Interpolating in the repulsion: masses 3/2, 1 and ∞ and charges −1, −1.1 and 1.1

In the 3D continuum (ħ = 1), three particles with masses 3/2, 1 and ∞ and charges −1, −1.1 and 1.1 have
H = p₁²/3 + p₂²/2 + 1.1/r₁₂ − 1.1/r₁₃ − 1.21/r₂₃.
E is the bottom of the spectrum, with particle 3 fixed.

Final and intermediate bounds are rounded outwards (lower ones down, upper ones up), with their coefficients rounded in the safe direction. Gaps come from the printed bounds.

1. Bazley's bound. Without 1.1/r₁₂ the ground state is exp(−1.65r₁₃ − 1.21r₂₃), at −0.9075 − 0.73205 = −1.63955, and the next level is 0.5490375 higher. That alone gives E ≥ −1.6396. The bare ground state has ⟨r₁₂⟩ = 3/3.3 + 3/2.42 − (3·1.65² + 7·1.65·1.21 + 3·1.21²)/(2·2.86³) ≤ 1.582, so by Cauchy–Schwarz 1.1/r₁₂ is at least 1.1/1.582 times its projector. That lifts this one state and leaves the next level where it is.
E ≥ −1.63955 + min(1.1/1.582, 0.5490375) ≥ −1.0906. Let E(c) be the energy with c/r₁₂ as the repulsion. The same value −1.0905125 already bounds E(0.869), since 0.5490375·1.582 ≤ 0.869, so the rest of the repulsion has gone unused.

2. A coupling at which nothing binds. Below the threshold, the deeper atom's energy, E(c) would be an eigenvalue (HVZ theorem), with an eigenfunction ψ. Following Lieb, take the inner product of its equation with r₁₃ψ. The p₁² term is positive by Hardy's inequality, particle 2's atom minus E(c) is positive, and particle 1's attraction gives minus its coupling. Adding the same for r₂₃ψ, c⟨(r₁₃ + r₂₃)/r₁₂⟩ is less than the sum of the attractive couplings, and it is at least c by the triangle inequality. At c = 1.1 + 1.21 = 2.31 no eigenvalue can lie below the threshold, so E(2.31) = −0.9075.

3. Chords. E(c) is an infimum of linear functions, so it lies above its chords. More is true: after the best dilation a state has √(−⟨H⟩) = (net attraction)/(2√(kinetic energy)), which is linear in c, so their supremum √(−E) is convex and lies below its chords.
On the chord from c = 0 to 2.31, E = E(1.1) gives the far end the weight 1.1/2.31 = 10/21:
E ≥ −(11/21)·1.63955 − (10/21)·0.9075 ≥ −1.2910,
E ≥ −((11/21)·√1.63955 + (10/21)·√0.9075)² ≥ −1.2642.
On the chord from c = 0.869 to 2.31, E = E(1.1) gives the far end the weight (1.1 − 0.869)/(2.31 − 0.869) = 21/131:
E ≥ −(110/131)·1.0905125 − (21/131)·0.9075 ≥ −1.0612,
E ≥ −((110/131)·√1.0905125 + (21/131)·√0.9075)² ≥ −1.0601.

4. A trial state. Any state's mean energy bounds E from above. Put r₁₂ = x + y, r₁₃ = x + z, r₂₃ = y + z, with volume r₁₂r₁₃r₂₃ dx dy dz. For the weight exp(−αx − βy − γz), let Π = αβγ. In units of 1/Π³, the overlap (the integral of 1) is 2(α + β + γ)(αβ + αγ + βγ) − 4Π, and the integral of 1/r₁₂ is 2α²β² + (α + β + γ)Π. By parts, ψ = e^(−F) has ⟨p²⟩ = ⟨∇²F⟩/2. Between two exponentials with exponents a, b and a′, b′ at a particle, its p² gives (a + b)(a′ + b′) − (ab′ + a′b)(1 − cos θ), with θ the angle there, and the integral of 1 − cos θ₁ is 4α²(β + γ). Take ψ = φ + χ/2, with φ = exp(2r₁₂ − 6r₁₃ − 6r₂₃) and χ = exp(−7r₁₃ − r₂₃).
φ² has (α, β, γ) = (8, 8, 24), Π = 1536 and overlap 2·40·448 − 4·1536 = 29696. 1/r₁₂ gives 2·64² + 61440 = 69632, 1/r₁₃ gives 2·192² + 61440 = 135168 and 1/r₂₃ gives 2·192² + 61440 = 135168.
Then p₁² gives −2·69632 + 6·135168 = 671744 and p₂² gives −2·69632 + 6·135168 = 671744. The kinetic energy is (1/3)·671744 + (1/2)·671744 = 1679360/3 and the net attraction is −1.1·69632 + 1.1·135168 + 1.21·135168 = 235642.88.
φχ has (α, β, γ) = (11, 5, 20), Π = 1100 and overlap 2·36·375 − 4·1100 = 22600. 1/r₁₂ gives 2·55² + 39600 = 45650, 1/r₁₃ gives 2·220² + 39600 = 136400 and 1/r₂₃ gives 2·100² + 39600 = 59600. The three 1 − cos θ give 12100, 3100 and 25600.
Then p₁² gives 28·22600 + 14·12100 = 802200 and p₂² gives 4·22600 + 2·3100 = 96600. The kinetic energy is (1/3)·802200 + (1/2)·96600 = 315700 and the net attraction is −1.1·45650 + 1.1·136400 + 1.21·59600 = 171941.
χ² has (α, β, γ) = (14, 2, 16), Π = 448 and overlap 2·32·284 − 4·448 = 16384. 1/r₁₂ gives 2·28² + 14336 = 15904, 1/r₁₃ gives 2·224² + 14336 = 114688 and 1/r₂₃ gives 2·32² + 14336 = 16384.
Then p₁² gives 7·114688 = 802816 and p₂² gives 16384. The kinetic energy is (1/3)·802816 + (1/2)·16384 = 827392/3 and the net attraction is −1.1·15904 + 1.1·114688 + 1.21·16384 = 128487.04.
Relative to φ², the other two have the weights (384/275)³ ≈ 2.722674 and (1/4)·(24/7)³ ≈ 10.07580. The sums are about 256310 for the norm, 4198210 for the kinetic energy and 1998390 for the attraction.
Multiplying the exponents by λ gives ⟨H⟩ ≤ 16.380λ² − 7.7967λ. At λ ≈ 0.2380, E ≤ −7.7967²/(4·16.380) ≤ −0.9277.

Result: −1.0601 ≤ E ≤ −0.9277. Relative to the threshold's magnitude, 0.9075, the gaps are 78.4% (no repulsion), 18.0% (Bazley), 40.0% (chord from 0), 37.1% (its square-root form), 14.7% (chord from 0.869) and 14.6% (square-root chord from 0.869). A large basis gives −0.9310 (uncertified), 0.1291 above the lower bound and 0.0033 below the upper. The last particle's binding energy is between 0.0202 and 0.1526.

Second case. Three particles with masses 3/2, 1 and ∞ and charges −1, −1.2 and 1.1 have
H = p₁²/3 + p₂²/2 + 1.2/r₁₂ − 1.1/r₁₃ − 1.32/r₂₃.

1. Bazley's bound. Without 1.2/r₁₂ the ground state is exp(−1.65r₁₃ − 1.32r₂₃), at −0.9075 − 0.8712 = −1.7787, and the next level is 0.6534 higher. That alone gives E ≥ −1.7787. The bare ground state has ⟨r₁₂⟩ = 3/3.3 + 3/2.64 − (3·1.65² + 7·1.65·1.32 + 3·1.32²)/(2·2.97³) ≤ 1.499, so by Cauchy–Schwarz 1.2/r₁₂ is at least 1.2/1.499 times its projector.
E ≥ −1.7787 + min(1.2/1.499, 0.6534) = −1.1253. The same value −1.1253 already bounds E(0.980), since 0.6534·1.499 ≤ 0.980, so the rest of the repulsion has gone unused.

2. A coupling at which nothing binds. At c = 1.1 + 1.32 = 2.42 no eigenvalue can lie below the threshold, so E(2.42) = −0.9075.

3. Chords.
On the chord from c = 0 to 2.42, E = E(1.2) gives the far end the weight 1.2/2.42 = 60/121:
E ≥ −(61/121)·1.7787 − (60/121)·0.9075 = −1.3467,
E ≥ −((61/121)·√1.7787 + (60/121)·√0.9075)² ≥ −1.3105.
On the chord from c = 0.980 to 2.42, E = E(1.2) gives the far end the weight (1.2 − 0.980)/(2.42 − 0.980) = 11/72:
E ≥ −(61/72)·1.1253 − (11/72)·0.9075 ≥ −1.0921,
E ≥ −((61/72)·√1.1253 + (11/72)·√0.9075)² ≥ −1.0906.

4. A trial state. Take ψ = φ + 0.9χ, with φ = exp(3r₁₂ − 9r₁₃ − 12r₂₃) and χ = exp(r₁₂ − 13r₁₃ − 4r₂₃).
φ² has (α, β, γ) = (12, 18, 42), Π = 9072 and overlap 2·72·1476 − 4·9072 = 176256. 1/r₁₂ gives 2·216² + 653184 = 746496, 1/r₁₃ gives 2·504² + 653184 = 1161216 and 1/r₂₃ gives 2·756² + 653184 = 1796256.
Then p₁² gives −3·746496 + 9·1161216 = 8211456 and p₂² gives −3·746496 + 12·1796256 = 19315584. The kinetic energy is (1/3)·8211456 + (1/2)·19315584 = 12394944 and the net attraction is −1.2·746496 + 1.1·1161216 + 1.32·1796256 = 2752600.32.
φχ has (α, β, γ) = (18, 12, 38), Π = 8208 and overlap 2·68·1356 − 4·8208 = 151584. 1/r₁₂ gives 2·216² + 558144 = 651456, 1/r₁₃ gives 2·684² + 558144 = 1493856 and 1/r₂₃ gives 2·456² + 558144 = 974016. The three 1 − cos θ give 64800, 32256 and 173280.
Then p₁² gives 72·151584 + 48·64800 = 14024448 and p₂² gives 27·151584 + 24·32256 = 4866912. The kinetic energy is (1/3)·14024448 + (1/2)·4866912 = 7108272 and the net attraction is −1.2·651456 + 1.1·1493856 + 1.32·974016 = 2147195.52.
χ² has (α, β, γ) = (24, 6, 34), Π = 4896 and overlap 2·64·1164 − 4·4896 = 129408. 1/r₁₂ gives 2·144² + 313344 = 354816, 1/r₁₃ gives 2·816² + 313344 = 1645056 and 1/r₂₃ gives 2·204² + 313344 = 396576.
Then p₁² gives −354816 + 13·1645056 = 21030912 and p₂² gives −354816 + 4·396576 = 1231488. The kinetic energy is (1/3)·21030912 + (1/2)·1231488 = 7626048 and the net attraction is −1.2·354816 + 1.1·1645056 + 1.32·396576 = 1907262.72.
Relative to φ², the other two have the weights 1.8·(21/19)³ ≈ 2.430354 and 0.81·(63/34)³ ≈ 5.153116. The sums are about 1211510 for the norm, 68968500 for the kinetic energy and 17799400 for the attraction.
Multiplying the exponents by λ gives ⟨H⟩ ≤ 56.928λ² − 14.691λ. At λ ≈ 0.1290, E ≤ −14.691²/(4·56.928) ≤ −0.9478.

Result: −1.0906 ≤ E ≤ −0.9478. Relative to the threshold's magnitude, 0.9075, the gaps are 91.6% (no repulsion), 19.6% (Bazley), 44.0% (chord from 0), 40.0% (its square-root form), 15.9% (chord from 0.980) and 15.7% (square-root chord from 0.980). A large basis gives −0.9537 (uncertified). The last particle's binding energy is between 0.0403 and 0.1831.